Anderson's cluster bound for the three-state quantum Potts model on the infinite kagome lattice

Each site is bonded to its four nearest neighbours. Each site has one of three colours. A bond with equal colours has energy J, and each change of one site's colour has amplitude −h. Enclose the ground-state energy per site, e₀, for
  (a) J = −3; h = 6
  (b) J = −3; h = 5

Bounds are rounded outwards (lower ones down, upper ones up). Percentages come from the rounded numbers as printed.

(a) The lattice contains a bow tie, with bonds 1–2, 1–3, 2–3, 3–4, 3–5, 4–5. Let K be the same model on this cluster, with J = −3; h = 6 on site 3 and 3 elsewhere. Its couplings total ΣJ = −18, Σh = 18, which is what H has for 3 sites, counting half of each bond at a site. The lattice's symmetries reach every site and every bond, so all copies of K add up to a multiple of H. Hence e₀ is at least K's lowest level divided by that number of sites.

No off-diagonal element is positive, so by Perron–Frobenius some ground state is nonnegative and has every symmetry. Up to the site permutations (1 4 2 5) and (1 2), and renaming the colours, the amplitudes (with their weights) are ψ₁ on AAAAA (3), ψ₂ on AAAAB (24), ψ₃ on AAABB (12), ψ₄ on AAABC (12), ψ₅ on AABAA (6), ψ₆ on AABAB (24), ψ₇ on AABAC (24), ψ₈ on AABBC (24), ψ₉ on AABCC (6), ψ₁₀ on ABAAB (24), ψ₁₁ on ABAAC (24), ψ₁₂ on ABABC (48), ψ₁₃ on ABCAB (12). The weight w counts the configurations that share an amplitude. K is symmetric for the squared norm Σ wψ², and ⟨K⟩ = Σ wψ(Kψ)/Σ wψ². On the amplitudes, K acts as
  (Kψ)₁ = −18ψ₁ − 24ψ₂ − 12ψ₅
  (Kψ)₂ = −3ψ₁ − 15ψ₂ − 3ψ₃ − 3ψ₄ − 6ψ₆ − 6ψ₇ − 6ψ₁₀ − 6ψ₁₁
  (Kψ)₃ = −6ψ₂ − 18ψ₃ − 6ψ₄ − 6ψ₆ − 6ψ₈ − 6ψ₉
  (Kψ)₄ = −6ψ₂ − 6ψ₃ − 9ψ₄ − 12ψ₈ − 12ψ₁₂
  (Kψ)₅ = −6ψ₁ − 12ψ₅ − 12ψ₆ − 12ψ₇
  (Kψ)₆ = −6ψ₂ − 3ψ₃ − 3ψ₅ − 6ψ₆ − 9ψ₇ − 3ψ₈ − 6ψ₁₀ − 6ψ₁₂
  (Kψ)₇ = −6ψ₂ − 3ψ₅ − 9ψ₆ − 3ψ₇ − 3ψ₈ − 3ψ₉ − 6ψ₁₂ − 6ψ₁₃
  (Kψ)₈ = −3ψ₃ − 6ψ₄ − 3ψ₆ − 3ψ₇ − 12ψ₈ − 3ψ₉ − 6ψ₁₁ − 6ψ₁₂
  (Kψ)₉ = −12ψ₃ − 12ψ₇ − 12ψ₈ − 6ψ₉
  (Kψ)₁₀ = −6ψ₂ − 6ψ₆ − 12ψ₁₀ − 6ψ₁₁ − 6ψ₁₂ − 6ψ₁₃
  (Kψ)₁₁ = −6ψ₂ − 6ψ₈ − 6ψ₁₀ − 6ψ₁₁ − 18ψ₁₂
  (Kψ)₁₂ = −3ψ₄ − 3ψ₆ − 3ψ₇ − 3ψ₈ − 3ψ₁₀ − 9ψ₁₁ − 12ψ₁₂ − 3ψ₁₃
  (Kψ)₁₃ = −12ψ₇ − 12ψ₁₀ − 12ψ₁₂
For any positive ψ, the lowest level is a weighted average of the entry-by-entry ratios Kψ/ψ, as the overlap of ψ with that nonnegative ground state shows. So the least ratio is a lower bound (Barta). ψ = (85, 61, 63, 53, 53, 48, 43, 47, 50, 45, 45, 40, 36) gives Kψ = (−3630, −2604, −2688, −2265, −2238, −2040, −1833, −2004, −2136, −1920, −1908, −1701, −1536), so e₀ ≥ (−2265/53)/3 = −755/53 ≥ −14.2453.

For an upper bound, give every site the unnormalized amplitudes (1, 1, 1). Two colours agree with probability 1/3, and the operator that sums all changes of a site's colour has the mean 2. With 2 bonds per site, e₀ ≤ −6·(1/3) − 6·2 = −14.

Hence −14.2453 ≤ e₀ ≤ −14, a gap of 2.0% of the trial energy's depth below the spectrum's mean (at −2).

(b) The lattice contains a bow tie, with bonds 1–2, 1–3, 2–3, 3–4, 3–5, 4–5. Let K be the same model on this cluster, with J = −6; h = 10 on site 3 and 5 elsewhere. Its couplings total ΣJ = −36, Σh = 30, which is what H has for 6 sites.

Now
  (Kψ)₁ = −36ψ₁ − 40ψ₂ − 20ψ₅
  (Kψ)₂ = −5ψ₁ − 29ψ₂ − 5ψ₃ − 5ψ₄ − 10ψ₆ − 10ψ₇ − 10ψ₁₀ − 10ψ₁₁
  (Kψ)₃ = −10ψ₂ − 34ψ₃ − 10ψ₄ − 10ψ₆ − 10ψ₈ − 10ψ₉
  (Kψ)₄ = −10ψ₂ − 10ψ₃ − 18ψ₄ − 20ψ₈ − 20ψ₁₂
  (Kψ)₅ = −10ψ₁ − 22ψ₅ − 20ψ₆ − 20ψ₇
  (Kψ)₆ = −10ψ₂ − 5ψ₃ − 5ψ₅ − 12ψ₆ − 15ψ₇ − 5ψ₈ − 10ψ₁₀ − 10ψ₁₂
  (Kψ)₇ = −10ψ₂ − 5ψ₅ − 15ψ₆ − 6ψ₇ − 5ψ₈ − 5ψ₉ − 10ψ₁₂ − 10ψ₁₃
  (Kψ)₈ = −5ψ₃ − 10ψ₄ − 5ψ₆ − 5ψ₇ − 22ψ₈ − 5ψ₉ − 10ψ₁₁ − 10ψ₁₂
  (Kψ)₉ = −20ψ₃ − 20ψ₇ − 20ψ₈ − 12ψ₉
  (Kψ)₁₀ = −10ψ₂ − 10ψ₆ − 22ψ₁₀ − 10ψ₁₁ − 10ψ₁₂ − 10ψ₁₃
  (Kψ)₁₁ = −10ψ₂ − 10ψ₈ − 10ψ₁₀ − 12ψ₁₁ − 30ψ₁₂
  (Kψ)₁₂ = −5ψ₄ − 5ψ₆ − 5ψ₇ − 5ψ₈ − 5ψ₁₀ − 15ψ₁₁ − 21ψ₁₂ − 5ψ₁₃
  (Kψ)₁₃ = −20ψ₇ − 20ψ₁₀ − 20ψ₁₂
ψ = (92, 61, 63, 51, 51, 45, 40, 44, 48, 42, 42, 36, 32) gives Kψ = (−6772, −4489, −4632, −3758, −3742, −3320, −2920, −3238, −3516, −3084, −3054, −2656, −2360), so e₀ ≥ (−664/9)/6 = −332/27 ≥ −12.2963.

For an upper bound, give every site the unnormalized amplitudes (1, 1, 1). Two colours agree with probability 1/3, and the operator that sums all changes of a site's colour has the mean 2. With 2 bonds per site, e₀ ≤ −6·(1/3) − 5·2 = −12.

Hence −12.2963 ≤ e₀ ≤ −12, a gap of 3.0% of the trial energy's depth below the spectrum's mean (at −2).